How a potential on C1 polarizes the rest of the pentadienyl cation

The pentadienyl cation, C₅H₇⁺, is the planar all-trans zigzag CH₂–CH–CH–CH–CH₂, numbered 1 to 5 in that order. Its chain bonds lie in the yz plane at ±30° to +y, with the even atoms towards +z, and all its angles are 120°. Its bonds, and their symmetric copies, are C1–C2 = 1.37, C2–C3 = 1.42 and C–H = 1.09 Å. Ĥ is the Coulomb Hamiltonian of 4 π electrons (32 more are frozen) in 5 orbitals: π₁² π₂² of Hartree–Fock (RHF) in cc-pVDZ, and the 3 virtual π combinations closest to the STO-3G space. Its rounded integrals define a finite-basis problem, not the continuum one. Energies are in Eh, with totals counted from E(RHF) = −193.129 Eh. The Fock levels are π₁ −0.658 (28% on C3), π₂ −0.553 (28% each on C2 and C4), π₃ −0.128 (42% on C3), π₄ 0.069 (28% each on C1 and C5) and π₅ 0.182 (30% on C3). Percentages are uncertified weights of orbitals on atoms and, below, of vectors in excitations i → a of the RHF determinant (only the largest are listed).

ψ is the lowest of 28 ¹A₁ states (in C₂v), with energy E₀. Let O_b be the number of π electrons on atom b, in Löwdin-orthogonalized projections of the valence STO-3G functions. Adding −εO_a to Ĥ, where a is C1, changes ⟨O_b⟩ by εR_b to first order. Bound R_b, first when b is C3. Bounds are rounded outwards. Widths are taken from the printed bounds; other table entries, intermediate steps and diagnostics use unrounded values.

As an exception, the self-response's ratio to the uncoupled one comes from the printed numbers. Its range is rounded outwards.

R_b = 2⟨f|K⁻¹|g⟩, where K = Ĥ − E₀, and f and g are the parts of O_aψ and O_bψ orthogonal to ψ. An untimed diagonalization, then verified, supplies ψ and the gap in K ⪰ Δ for each symmetry in which f has a part:
symmetry | states | lowest state | Δ | f consists of | ‖f‖ | ‖g‖ | ⟨f, g⟩
¹A₁ | 27 | 49% π₁ → π₃ | 0.265 | 56% π₂ → π₄ and 26% π₁ → π₃ | 0.3792 | 0.5899 | −0.033
¹B₂ | 22 | 84% π₂ → π₃ | 0.217 | 53% π₂ → π₃ and 23% π₁ → π₄ | 0.4205 | 0 | 0

For any x and y, with residuals r = f − Kx and s = g − Ky, J = ⟨f, y⟩ + ⟨x, s⟩ is off by ⟨r|K⁻¹|s⟩. As ‖2K⁻¹ − 1/Δ‖ ≤ 1/Δ, R_b lies in 2J + (⟨r, s⟩ ± ‖r‖‖s‖)/Δ, summed over symmetries (Barnsley–Robinson). With x = y = 0 this is (−0.03302 ± 0.3792×0.5899)/0.265 ≈ [−0.97, 0.72]. Taking x = f/ω, with f's mean excitation energy ω = 0.425 and 0.351, and y likewise, gives −0.3139 + (0.001867 ± 0.1040×0.2223)/0.265 ≈ [−0.40, −0.21]. Later rows make J stationary in larger spaces: the span of O_cψ over all atoms c, or excitations of the determinant. Widths are relative to the uncertified R_b = −0.326.
x and y | dimension | ms | 2J | centre shift | ± | R_b | relative width | R_a
x = y = 0 | 0 | 0.9 | 0 | −0.125 | 0.844 | [−0.97, 0.72] | 518% | [0.00, 2.72]
x ∝ f, y ∝ g | 2 | 0.9 | −0.314 | 0.007 | 0.087 | [−0.40, −0.21] | 58% | [1.68, 2.10]
span of all O_cψ | 4 | 1 | −0.314 | −0.017 | 0.068 | [−0.40, −0.26] | 43% | [1.85, 2.04]
singles | 6 | 2 | −0.215 | −0.186 | 0.418 | [−0.82, 0.02] | 258% | [1.43, 2.93]
up to doubles | 27 | 1 | −0.276 | −0.084 | 0.222 | [−0.59, −0.13] | 141% | [1.76, 2.51]
up to triples | 43 | 1 | −0.3198 | −0.0199 | 0.0395 | [−0.380, −0.300] | 25% | [1.90, 2.03]

Pooling the symmetries, with one gap and total norms, would make the doubles' interval 1.8 times as wide. The 4 vectors made from the correlated ψ give an interval 3.3 times narrower than the 27 excitations of the determinant.

For all atoms, beside the uncertified sum over uncoupled RHF orbitals:
b | bonds from C1 | ⟨f, g⟩ | uncoupled | x ∝ f, y ∝ g | span of all O_cψ | up to triples | first of all the trial spaces to fix the sign
C1 | 0 | 0.3207 | 1.555 | [1.68, 2.10] | [1.85, 2.04] | [1.90, 2.03] | x ∝ f, y ∝ g
C2 | 1 | −0.2436 | −0.956 | [−1.16, −0.88] | [−1.08, −0.89] | [−1.043, −0.943] | x ∝ f, y ∝ g
C3 | 2 | −0.0330 | −0.301 | [−0.40, −0.21] | [−0.40, −0.26] | [−0.380, −0.300] | x ∝ f, y ∝ g
C4 | 3 | −0.0110 | −0.083 | [−0.24, 0.04] | [−0.22, −0.03] | [−0.190, −0.090] | span of all O_cψ
C5 | 4 | −0.0330 | −0.215 | [−0.67, −0.24] | [−0.60, −0.41] | [−0.55, −0.42] | x ∝ f, y ∝ g

Alternation of the sign with the number of bonds provably fails at C3 and C5. By the best bounds on R_a, the self-response is 1.22 to 1.31 times the uncoupled one.